Onsager's bound for Bk³⁶⁺

In atomic units and in the continuum, 61 electrons around a fixed charge 97 have H = Σ (pᵢ²/2 − 97/rᵢ) + Σ 1/rᵢⱼ, with 1830 pairs. Bound the lowest energy E.

Final and intermediate bounds are rounded outwards (lower ones down, upper ones up), with their coefficients rounded in the safe direction. Gaps and percentages come from the printed numbers.

1. Bare shells. The repulsion is positive and can be dropped. The levels −9409/(2n²), with 2n² places each, fill as 2, 8, 18, 32, 1, so E ≥ −(9409/2)·(2 + 8/4 + 18/9 + 32/16 + 1/25) ≥ −37830.

2. Screened shells. Let v = δ/(e^(δr) − 1). Lowering the centrifugal 1/r² to v² + δv makes −97v solvable (Eckart), with levels −(97/n − nδ/2)²/2 for all ℓ < n. Once n²δ ≥ 194 a level counts as 0, which is higher. Their filled sum is at least
S = −(97 − δ/2)² − 4(97/2 − δ)² − 9(97/3 − 3δ/2)² − 16(97/4 − 2δ)² = −37636 + 2910δ − 177δ²/2, if δ ≥ 7.76, which unbinds n = 5 and leaves 1 of the 61 at zero energy.
A cloud with potential Q(1/r − v) turns p²/2 − 97/r into Q/97 of the screened operator plus 1 − Q/97 of the bare one, and each is filled separately.

3. Onsager's inequality. The kernel (1 − e^(−μr))/r < 1/r is positive definite, and completing its square about a potential u(r)/r with u(0) = 0 gives Σ 1/rᵢⱼ ≥ Σ u(rᵢ)/rᵢ − ½∫(u′² + u″²/μ²)dr − 61μ/2. For u = Q(1 − rv) the integral term is Q²(δ + δ³/(5μ²))(15 − π²)/36, and (15 − π²)/36 < 1/7. The best μ/δ is near (4Q²/2135)^(1/3). Here and below, the rows show the best Q from a scan of integers, and a few others.
Q = 30, μ = 1.2δ: E ≥ (30/97)S − (67/97)·37830 − (900/7 + 900/(35·1.2²) + 61·1.2/2)δ ≥ −37770 + 716.9δ − 27.38δ², at least −33080 for δ = 13.
Q = 45, μ = 1.6δ: E ≥ (45/97)S − (52/97)·37830 − (2025/7 + 2025/(35·1.6²) + 61·1.6/2)δ ≥ −37740 + 989.3δ − 41.06δ², at least −31790 for δ = 12.
Q = 61, μ = 1.9δ: E ≥ (61/97)S − (36/97)·37830 − (3721/7 + 3721/(35·1.9²) + 61·1.9/2)δ ≥ −37710 + 1211δ − 55.66δ², at least −31130 for δ = 11.
Q = 70, μ = 2.1δ: E ≥ (70/97)S − (27/97)·37830 − (4900/7 + 4900/(35·2.1²) + 61·2.1/2)δ ≥ −37690 + 1304δ − 63.87δ², at least −31040 for δ = 10.

4. A trial state. For this bound, take the filling 1s² 2p⁶ 2s² 3d¹⁰ 3s² 3p⁶ 4f¹⁴ 4s² 4p⁶ 4d¹⁰ 5s¹, which needn't be the atom's own. Average over determinants and drop exchange. By Newton's theorem each pair repels by at most ⟨1/r⟩ of its later member, so each subshell sees a point charge Z* and can be hydrogenic. Within a nodeless one there is a further factor 1 − C(4n, 2n)/16ⁿ, at most 5/8 for 1s, 0.73 for 2p, 0.78 for 3d and 0.81 for 4f. Some combination of hydrogenic 1s, 2s, 3s, 4s and 5s is orthogonal to the 1s, 2s, 3s and 4s already chosen, and serves as 5s with energy at most −Z*²/50; likewise for 2s, 3s, 3p, 4s, 4p and 4d.
1s²: Z* = 97 − 5/16 = 96.6875, energy −2·96.6875²/2 ≤ −9348
2p⁶: Z* = 97 − 2 − 2.5·0.73 = 93.175, energy −6·93.175²/8 ≤ −6511
2s²: Z* = 97 − 8 − 0.5 = 88.5, energy −2·88.5²/8 ≤ −1958
3d¹⁰: Z* = 97 − 10 − 4.5·0.78 = 83.49, energy −10·83.49²/18 ≤ −3872
3s²: Z* = 97 − 20 − 0.5 = 76.5, energy −2·76.5²/18 ≤ −650
3p⁶: Z* = 97 − 22 − 2.5 = 72.5, energy −6·72.5²/18 ≤ −1752
4f¹⁴: Z* = 97 − 28 − 6.5·0.81 = 63.735, energy −14·63.735²/32 ≤ −1777
4s²: Z* = 97 − 42 − 0.5 = 54.5, energy −2·54.5²/32 ≤ −185
4p⁶: Z* = 97 − 44 − 2.5 = 50.5, energy −6·50.5²/32 ≤ −478
4d¹⁰: Z* = 97 − 50 − 4.5 = 42.5, energy −10·42.5²/32 ≤ −564
5s¹: Z* = 97 − 60 = 37, energy −37²/50 ≤ −27
The sum is −27122, and rounding up, E ≤ −27120.

Result: −31040 ≤ E ≤ −27120. Relative to the trial state's total binding, 27120, the gaps are 39.5% (no repulsion) and 14.5% (Onsager). Screening with Q = 70 closes 63.4% of the first gap.

Uncertified slack: at Q = 70 and δ = 10 the true one-particle levels are 1s² −4364, 2s² −862, 2p⁶ −856, 3s² −253, 3p⁶ −247, 3d¹⁰ −236, 4s² −82, 4p⁶ −78, 4d¹⁰ −69, 4f¹⁴ −55, 5s¹ −34. They sum to about −22062, against (70/97)S − (27/97)·37830 ≈ −23077, so step 2 loses 1015. A numerical mean field with exchange gives −28484, which is 1364 below the trial bound. That leaves 1541 of the gap 3920 to Onsager's step and that estimate's own error.

Second case. Onsager's bound for Db⁴⁴⁺. 61 electrons around a fixed charge 105 have H = Σ (pᵢ²/2 − 105/rᵢ) + Σ 1/rᵢⱼ, with 1830 pairs.

1. Bare shells. The levels −11025/(2n²), with 2n² places each, fill as 2, 8, 18, 32, 1, so E ≥ −(11025/2)·(2 + 8/4 + 18/9 + 32/16 + 1/25) = −88641/2 ≥ −44330.

2. Screened shells. Their filled sum is at least
S = −(105 − δ/2)² − 4(105/2 − δ)² − 9(35 − 3δ/2)² − 16(105/4 − 2δ)² = −44100 + 3150δ − 177δ²/2, if δ ≥ 8.4, which unbinds n = 5 and leaves 1 of the 61 at zero energy.

3. Onsager's inequality. The kernel (1 − e^(−μr))/r < 1/r is positive definite, and completing its square about a potential u(r)/r with u(0) = 0 gives Σ 1/rᵢⱼ ≥ Σ u(rᵢ)/rᵢ − ½∫(u′² + u″²/μ²)dr − 61μ/2. The best μ/δ is near (4Q²/2135)^(1/3).
Q = 30, μ = 1.2δ: E ≥ (2/7)S − (5/7)·44330 − (900/7 + 900/(35·1.2²) + 61·1.2/2)δ ≥ −44270 + 716.9δ − 25.29δ², at least −39200 for δ = 14.
Q = 45, μ = 1.6δ: E ≥ (3/7)S − (4/7)·44330 − (2025/7 + 2025/(35·1.6²) + 61·1.6/2)δ ≥ −44240 + 989.3δ − 37.93δ², at least −37790 for δ = 13.
Q = 61, μ = 1.9δ: E ≥ (61/105)S − (44/105)·44330 − (3721/7 + 3721/(35·1.9²) + 61·1.9/2)δ ≥ −44200 + 1211δ − 51.42δ², at least −37080 for δ = 12.
Q = 70, μ = 2.1δ: E ≥ (2/3)S − (1/3)·44330 − (4900/7 + 4900/(35·2.1²) + 61·2.1/2)δ ≥ −44180 + 1304δ − 59δ², at least −36980 for δ = 11.

4. A trial state.
1s²: Z* = 105 − 5/16 = 104.6875, energy −2·104.6875²/2 ≤ −10959
2p⁶: Z* = 105 − 2 − 2.5·0.73 = 101.175, energy −6·101.175²/8 ≤ −7677
2s²: Z* = 105 − 8 − 0.5 = 96.5, energy −2·96.5²/8 ≤ −2328
3d¹⁰: Z* = 105 − 10 − 4.5·0.78 = 91.49, energy −10·91.49²/18 ≤ −4650
3s²: Z* = 105 − 20 − 0.5 = 84.5, energy −2·84.5²/18 ≤ −793
3p⁶: Z* = 105 − 22 − 2.5 = 80.5, energy −6·80.5²/18 ≤ −2160
4f¹⁴: Z* = 105 − 28 − 6.5·0.81 = 71.735, energy −14·71.735²/32 ≤ −2251
4s²: Z* = 105 − 42 − 0.5 = 62.5, energy −2·62.5²/32 ≤ −244
4p⁶: Z* = 105 − 44 − 2.5 = 58.5, energy −6·58.5²/32 ≤ −641
4d¹⁰: Z* = 105 − 50 − 4.5 = 50.5, energy −10·50.5²/32 ≤ −796
5s¹: Z* = 105 − 60 = 45, energy −45²/50 ≤ −40
The sum is −32539, and rounding up, E ≤ −32530.

Result: −36980 ≤ E ≤ −32530. Relative to the trial state's total binding, 32530, the gaps are 36.3% (no repulsion) and 13.7% (Onsager). Screening with Q = 70 closes 62.3% of the first gap.

Uncertified slack: at Q = 70 and δ = 11 the true one-particle levels are 1s² −5138, 2s² −1033, 2p⁶ −1027, 3s² −317, 3p⁶ −311, 3d¹⁰ −298, 4s² −112, 4p⁶ −108, 4d¹⁰ −98, 4f¹⁴ −83, 5s¹ −51. They sum to about −27049, against (2/3)S − (1/3)·44330 ≈ −28216, so step 2 loses 1167. A numerical mean field with exchange gives −34093, which is 1563 below the trial bound. That leaves 1720 of the gap 4450 to Onsager's step and that estimate's own error.